Building a superpotential for a Navarro–Frenk–White halo, one function at a time

In the continuum in three dimensions, H = −½∇² + V(r) (ħ = 1, unit mass), with V(r) = −200 ln(1 + r)/r. Bound the lowest level E with ℓ = 2 and with ℓ = 4 by factorizing H. Errors are relative to the binding energy.

Bounds are rounded outwards (lower ones down, upper ones up). Errors come from the printed numbers, unless stated otherwise.

For ℓ = 2 and any φ(r), let A = d/dr − 3/r + φ. On reduced radial functions H = ½A†A + L, where L = V + ½(φ′ + 6φ/r − φ²), so E ≥ inf L (Barta), as A†A ≥ 0. If the solution of Au = 0 has a finite norm and energy, it gives the upper bound ⟨L⟩. Maximizing inf L is a convex problem. Of 27 candidate terms, each step adds the one that does best and can be rounded and proved in interval arithmetic, with near ties going to the shorter formula. A few of the others, picked by rank, are compared with it, using unrounded and uncertified optima. The tables give each step's bounds, L at a few radii, and the time to round and prove the lower bound. Errors are measured from the middle of the node count's interval.

1. Alone, r e^(−r) leaves an error of 0.60%. Using r/√(0.25 + r²) instead would make it 2.3 times as large, and using a constant instead would make it 3.4 times as large. With φ = 16.5r e^(−r), L = −200 ln(1 + r)/r + 57.75e^(−r) − 8.25r e^(−r) − 136.125r²e^(−2r) ≥ −142.46, tightest at r ≈ 0.61.
2. Adding r e^(−r²) removes 42% of the error. That gain would be 28% as large with r/(0.25 + r²), under 1% with 1/r and under 1% with a constant. With φ = 30r e^(−r) − 10r e^(−r²), L = −200 ln(1 + r)/r + 105e^(−r) − 15r e^(−r) − 450r²e^(−2r) − 35e^(−r²) + 10r²e^(−r²) + 300r²e^(−r(1 + r)) − 50r²e^(−2r²) ≥ −142.1, tightest at r ≈ 0.60 and 1.2.
3. Adding r/(0.25 + r²) removes 96% of the error. That gain would be 92% as large with r e^(−4r²), under 1% with 1/√r and under 1% with a constant. With φ = 29r e^(−r) − 6.75r e^(−r²) − 1.189r/(0.25 + r²), φ′ = 29(1 − r)e^(−r) + 6.75(2r² − 1)e^(−r²) + 4.756(1 + 2r)(2r − 1)/(1 + 4r²)² and L ≥ −141.628, tightest at r ≈ 0.44 and 0.83.
4. Adding r/√(0.25 + r²) removes 57% of the error. That gain would be 98% as large with r/(1 + r²). With φ = 25r e^(−r) − 6.36r e^(−r²) − 1.216r/(0.25 + r²) + 1.536r/√(0.25 + r²), φ′ = 25(1 − r)e^(−r) + 6.36(2r² − 1)e^(−r²) + 4.864(1 + 2r)(2r − 1)/(1 + 4r²)² + 3.072/(1 + 4r²)^(3/2) and L ≥ −141.6168, tightest at r ≈ 0.31, 0.55 and 0.90.

A validated node count gives −141.608469 < E < −141.608468.
step | lower | error | upper | error | L(0.2) | L(0.42) | L(0.59) | L(0.8) | L(1) | time
1 | −142.46 | 0.60% | u ∉ L² | – | −140.04 | −141.68 | −142.44 | −141.55 | −138.84 | 30 ms
2 | −142.1 | 0.35% | u ∉ L² | – | −136.53 | −141.31 | −142.09 | −141.79 | −141.78 | 60 ms
3 | −141.628 | 0.014% | u ∉ L² | – | −141.281 | −141.627 | −141.622 | −141.625 | −141.566 | 0.1 s
4 | −141.6168 | 0.0059% | −141.60821 | 0.00018% | −141.5722 | −141.6133 | −141.6159 | −141.6122 | −141.5970 | 0.3 s

Refitting without one term multiplies the final unrounded error by 120 (r e^(−r)), 60 (r e^(−r²)), 48 (r/(0.25 + r²)) and 2.3 (r/√(0.25 + r²)). At step 4 the dual optimum (uncertified), the lowest-energy distribution that these terms can't rule out, puts probabilities 0.13, 0.63 and 0.24 at r ≈ 0.298, 0.557 and 0.896. Its ⟨r⟩ ≈ 0.605 and ⟨V⟩ ≈ −157 compare with the true 0.606 and −157.

For ℓ = 4, L = V + ½(φ′ + 10φ/r − φ²).

1. Alone, r/√(0.25 + r²) leaves an error of 0.84%. Using r e^(−r) instead would make it 1.4 times as large, and using r/(1 + r²) instead would make it 1.9 times as large. With φ = 7r/√(0.25 + r²), L = −200 ln(1 + r)/r + 38.5/√(0.25 + r²) − 24.5r²/(0.25 + r²) − 3.5r²/(0.25 + r²)^(3/2) ≥ −126.6, tightest at r ≈ 0.88. Here u = r⁵ exp(−7√(0.25 + r²)).
2. Adding r e^(−r²) removes 70% of the error. That gain would be 47% as large with r/(1 + r²). With φ = 9r/√(0.25 + r²) − 4.3r e^(−r²), L = −200 ln(1 + r)/r + 49.5/√(0.25 + r²) − 40.5r²/(0.25 + r²) − 4.5r²/(0.25 + r²)^(3/2) − 23.65e^(−r²) + 4.3r²e^(−r²) + 38.7r²e^(−r²)/√(0.25 + r²) − 9.245r²e^(−2r²) ≥ −125.86, tightest at r ≈ 0.79. Here u = r⁵ exp(−9√(0.25 + r²) − 2.15e^(−r²)).
3. Adding r e^(−r) removes 48% of the error. That gain would be 33% as large with r e^(−0.25r²). With φ = −3r/√(0.25 + r²) − 10r e^(−r²) + 34.86r e^(−r), φ′ = −6/(1 + 4r²)^(3/2) + (20r² − 10)e^(−r²) + 34.86(1 − r)e^(−r) and L ≥ −125.71, tightest at r ≈ 0.73 and 1.2.

A validated node count gives −125.5463 < E < −125.5462.
step | lower | error | upper | error | L(0.4) | L(0.67) | L(0.87) | L(1.1) | L(2) | time
1 | −126.6 | 0.84% | −125.44 | 0.085% | −119.8 | −125.5 | −126.6 | −125.7 | −115.8 | 40 ms
2 | −125.86 | 0.25% | −125.536 | 0.0082% | −121.88 | −125.63 | −125.79 | −125.52 | −124.78 | 70 ms
3 | −125.71 | 0.13% | u ∉ L² | – | −123.01 | −125.66 | −125.63 | −125.68 | −115.2 | 0.1 s

At step 3 the dual optimum (uncertified), the lowest-energy distribution that these terms can't rule out, puts probabilities 0.64 and 0.36 at r ≈ 0.731 and 1.16. Its ⟨r⟩ ≈ 0.885 and ⟨V⟩ ≈ −144 compare with the true 0.889 and −144.

These factorizations alone put the excitation energy between 15.89 and 16.09.